A sum of squares for the XYZ model on an infinite chain

Each site has a spin ½ with Pauli matrices X, Y, Z, and a string is a product of these. H is the sum of h over all shifts of the site numbers. Enclose the ground-state energy per site, e₀, for
  (a) h = −X₁X₂ + 2Y₁Y₂ + 2Z₁Z₂
  (b) h = X₁X₂ + 4Y₁Y₂ + 2Z₁Z₂

Bounds are rounded outwards (lower ones down, upper ones up). Unless stated otherwise, percentages come from the rounded numbers as printed.

(a) Giving each term its own lowest eigenvalue, e₀ ≥ −5. The aim is to write the energy as a constant plus squares A†A, whose means cannot be negative. H is unchanged by shifts. Average the ground state over them, and write ≃ between operators that then have equal means. In A†A, two strings with real coefficients leave a cross term only if they commute, and a relative factor i reverses that. Take
  A₁ = Y₁X₂Z₃ + Z₁X₂Y₃ − iZ₁Z₃ + iY₁Y₃
    A₁†A₁ = 4 + 4X₁X₃ + 4X₁X₂ + 4X₂X₃ ≃ 4 + 4X₁X₃ + 8X₁X₂
  A₂ = X₁ + 4X₂ − 2X₃ − 3iY₂Z₃ + 3iZ₂Y₃
    A₂†A₂ = 39 + 8X₁X₂ − 4X₁X₃ − 34X₂X₃ + 36Z₂Z₃ + 36Y₂Y₃ ≃ 39 − 26X₁X₂ − 4X₁X₃ + 36Z₁Z₂ + 36Y₁Y₂
Let W = A₁†A₁ + A₂†A₂, and compare it with the energy term by term:
operator | coefficient in W | in 18h
X₁X₂ | 8 − 26 = −18 | −18
Y₁Y₂ | 36 | 36
Z₁Z₂ | 36 | 36
X₁X₃ | 4 − 4 = 0 | 0
1 | 4 + 39 = 43 | 0
So 18h ≃ W − 43. As ⟨W⟩ ≥ 0, e₀ ≥ −43/18 ≥ −2.3889.

For an upper bound, take the state (unnormalized, with Z = 1 on ↑), repeated every two sites:
  7|↑↓⟩ − |↓↑⟩ on sites 1 and 2, with ⟨X₁⟩ = ⟨Y₁⟩ = ⟨X₂⟩ = ⟨Y₂⟩ = 0, ⟨Z₁⟩ = 24/25, ⟨Z₂⟩ = −24/25, ⟨X₁X₂⟩ = ⟨Y₁Y₂⟩ = −7/25, ⟨Z₁Z₂⟩ = −1
A term's mean is the product of its parts' means in the blocks. The terms of h and of its shift by 1 give e₀ ≤ [7/25 + 2·(−7/25) + 2·(−1) + 2·(−24/25)·(24/25)]/2 = −2.0616.

Hence −2.3889 ≤ e₀ ≤ −2.0616, a gap of 16% of the trial energy's depth below the spectrum's mean (at 0). A ring of 12 sites gives −2.215 (uncertified). Of the unrounded lower bound's slack in that ring, in shares rounded to add up, the squares in turn hold 40%, 60%.

(b) Term by term, e₀ ≥ −7. Average as before. Take
  A₁ = 4Y₁ + 5Y₂ − iZ₂X₃ + 2iX₂Z₃
    A₁†A₁ = 46 + 40Y₁Y₂ + 10X₂X₃ + 20Z₂Z₃ − 4Y₂Y₃ ≃ 46 + 36Y₁Y₂ + 10X₁X₂ + 20Z₁Z₂
Let W = A₁†A₁:
operator | in W | in 10h
X₁X₂ | 10 | 10
Y₁Y₂ | 36 | 40
Z₁Z₂ | 20 | 20
1 | 46 | 0
So 10h ≃ W − 46 + 4Y₁Y₂. As ⟨W⟩ ≥ 0 and no string's mean exceeds 1 in size, e₀ ≥ (−46 − 4)/10 = −5.

For an upper bound, take the state, repeated every two sites:
  2i|↑↑⟩ + 3|↑↓⟩ − 3|↓↑⟩ + 2i|↓↓⟩ on sites 1 and 2, with ⟨X₁⟩ = ⟨Z₁⟩ = ⟨X₂⟩ = ⟨Z₂⟩ = 0, ⟨Y₁⟩ = 12/13, ⟨Y₂⟩ = −12/13, ⟨X₁X₂⟩ = ⟨Z₁Z₂⟩ = −5/13, ⟨Y₁Y₂⟩ = −1
The terms of h and of its shift by 1 give e₀ ≤ [−5/13 + 4·(−1) + 2·(−5/13) + 4·(−12/13)·(12/13)]/2 = −1447/338 ≤ −4.2810.

Hence −5 ≤ e₀ ≤ −4.2810, a gap of 17% of the trial energy's depth below the spectrum's mean (at 0). A ring of 12 sites gives −4.560.